Free fermions in disguise: an open chain of seven spins with multi-spin terms

Each site has a spin ½ with Pauli matrices X, Y, Z, and a string is a product of these. Enclose the lowest eigenvalue E₀ of
  (a) H = −2X₁ − Z₁X₂ − Z₁Z₂X₃ − 2Z₃X₄ − 2Z₄X₅ − 2Z₄Z₅X₆ − Z₅Z₆X₇
  (b) H = −X₁ − Z₁X₂ − 3Z₁Z₂X₃ − Z₃X₄ − 2Z₄X₅ − Z₄Z₅X₆ − 2Z₅Z₆X₇
  (c) H = −3X₁ − Z₁X₂ − 3Z₁Z₂X₃ − 2Z₃X₄ − Z₄X₅ − 2Z₄Z₅X₆ − 2Z₅Z₆X₇
  (d) H = −2X₁ − 2Z₁X₂ − Z₁Z₂X₃ − Z₃X₄ − Z₄X₅ − Z₄Z₅X₆ − Z₅Z₆X₇

Bounds, including intermediate ones, are rounded outwards (lower ones down, upper ones up). Percentages come from the rounded numbers as printed.

(a) A sum Σ aP of mutually anticommuting strings squares to Σ a², so it is at least −√(Σ a²). Splitting the terms into such groups,
  −2X₁ − Z₁X₂ − Z₁Z₂X₃ ≥ −√(4 + 1 + 1) = −√6
  −2Z₃X₄ − 2Z₄X₅ − 2Z₄Z₅X₆ ≥ −√(4 + 4 + 4) = −2√3
  −Z₅Z₆X₇ ≥ −1
and E₀ ≥ −1 − 2√3 − √6 ≥ −6.9136.

Among earlier terms, the j-th anticommutes with just those from number k on, where k = 1, 1, 3, 4, 4, 5 for j = 2 to 7. As k never falls, the anticommutation graph is a unit interval graph, with no claw and no chordless cycle beyond triangles. By the theorem of Fendley and of Elman, Chapman and Flammia, the levels are then all the sums Σ ±ε, where the 1/ε² are the roots of Q(u), the sum over commuting subsets of terms of Π(−u·coefficient²). Let Qⱼ be Q for the first j terms. A subset either omits the j-th term or omits its neighbours. From Q₀ = 1,
  Q₁ = Q₀ − 4uQ₀ = 1 − 4u
  Q₂ = Q₁ − uQ₀ = 1 − 5u
  Q₃ = Q₂ − uQ₀ = 1 − 6u
  Q₄ = Q₃ − 4uQ₂ = 1 − 10u + 20u²
  Q₅ = Q₄ − 4uQ₃ = 1 − 14u + 44u²
  Q₆ = Q₅ − 4uQ₃ = 1 − 18u + 68u²
  Q₇ = Q₆ − uQ₄ = 1 − 19u + 78u² − 20u³
So x = ε² is a root of x³ − 19x² + 78x − 20:
  0.52 < ε < 0.53, where it goes from about −0.28 to 0.43
  2.34 < ε < 2.35, where it goes from about 1.6 to −0.28
  3.63 < ε < 3.64, where it goes from about −3.3 to 4.0

Hence E₀ ≥ −0.53 − 2.35 − 3.64 = −6.52 and E₀ ≤ −6.490, with a gap of at least 1.04 to the next distinct level. Numerically (uncertified) E₀ ≈ −6.5070, so the first bound was 6.2% too low.

(b) Grouping the terms,
  −X₁ − Z₁X₂ − 3Z₁Z₂X₃ ≥ −√(1 + 1 + 9) = −√11
  −2Z₄X₅ − Z₄Z₅X₆ − 2Z₅Z₆X₇ ≥ −√(4 + 1 + 4) = −3
  −Z₃X₄ ≥ −1
and E₀ ≥ −4 − √11 ≥ −7.3167.

From Q₀ = 1,
  Q₁ = Q₀ − uQ₀ = 1 − u
  Q₂ = Q₁ − uQ₀ = 1 − 2u
  Q₃ = Q₂ − 9uQ₀ = 1 − 11u
  Q₄ = Q₃ − uQ₂ = 1 − 12u + 2u²
  Q₅ = Q₄ − 4uQ₃ = 1 − 16u + 46u²
  Q₆ = Q₅ − uQ₃ = 1 − 17u + 57u²
  Q₇ = Q₆ − 4uQ₄ = 1 − 21u + 105u² − 8u³
So x = ε² is a root of x³ − 21x² + 105x − 8 = (x − 8)(x² − 13x + 1):
  ε² = 8, so ε = 2√2
  ε² = 13/2 − √165/2, so 0.278 < ε < 0.279
  ε² = 13/2 + √165/2, so 3.594 < ε < 3.595

Hence E₀ ≥ −0.279 − 2√2 − 3.595 = −1937/500 − 2√2 ≥ −6.703 and E₀ ≤ −6.700, with a gap of at least 0.556 to the next distinct level. Numerically E₀ ≈ −6.7014, so the first bound was 9.2% too low.

(c) Grouping the terms,
  −3X₁ − Z₁X₂ − 3Z₁Z₂X₃ ≥ −√(9 + 1 + 9) = −√19
  −Z₄X₅ − 2Z₄Z₅X₆ − 2Z₅Z₆X₇ ≥ −√(1 + 4 + 4) = −3
  −2Z₃X₄ ≥ −2
and E₀ ≥ −5 − √19 ≥ −9.3589.

From Q₀ = 1,
  Q₁ = Q₀ − 9uQ₀ = 1 − 9u
  Q₂ = Q₁ − uQ₀ = 1 − 10u
  Q₃ = Q₂ − 9uQ₀ = 1 − 19u
  Q₄ = Q₃ − 4uQ₂ = 1 − 23u + 40u²
  Q₅ = Q₄ − uQ₃ = 1 − 24u + 59u²
  Q₆ = Q₅ − 4uQ₃ = 1 − 28u + 135u²
  Q₇ = Q₆ − 4uQ₄ = 1 − 32u + 227u² − 160u³
So x = ε² is a root of x³ − 32x² + 227x − 160:
  0.88 < ε < 0.89, where it goes from about −2.9 to 0.23
  3.03 < ε < 3.04, where it goes from about 0.67 to −5.9
  4.69 < ε < 4.7, where it goes from about −7.1 to 19

Hence E₀ ≥ −0.89 − 3.04 − 4.7 = −8.63 and E₀ ≤ −8.600, with a gap of at least 1.76 to the next distinct level. Numerically E₀ ≈ −8.6131, so the first bound was 8.7% too low.

(d) Grouping the terms,
  −2X₁ − 2Z₁X₂ − Z₁Z₂X₃ ≥ −√(4 + 4 + 1) = −3
  −Z₄X₅ − Z₄Z₅X₆ − Z₅Z₆X₇ ≥ −√(1 + 1 + 1) = −√3
  −Z₃X₄ ≥ −1
and E₀ ≥ −4 − √3 ≥ −5.7321.

From Q₀ = 1,
  Q₁ = Q₀ − 4uQ₀ = 1 − 4u
  Q₂ = Q₁ − 4uQ₀ = 1 − 8u
  Q₃ = Q₂ − uQ₀ = 1 − 9u
  Q₄ = Q₃ − uQ₂ = 1 − 10u + 8u²
  Q₅ = Q₄ − uQ₃ = 1 − 11u + 17u²
  Q₆ = Q₅ − uQ₃ = 1 − 12u + 26u²
  Q₇ = Q₆ − uQ₄ = 1 − 13u + 36u² − 8u³
So x = ε² is a root of x³ − 13x² + 36x − 8:
  0.49 < ε < 0.5, where it goes from about −0.092 to 0.20
  1.89 < ε < 1.9, where it goes from about 0.30 to −0.41
  3.02 < ε < 3.03, where it goes from about −2.4 to 0.60

Hence E₀ ≥ −0.5 − 1.9 − 3.03 = −5.43 and E₀ ≤ −5.400, with a gap of at least 0.98 to the next distinct level. Numerically E₀ ≈ −5.4153, so the first bound was 5.9% too low.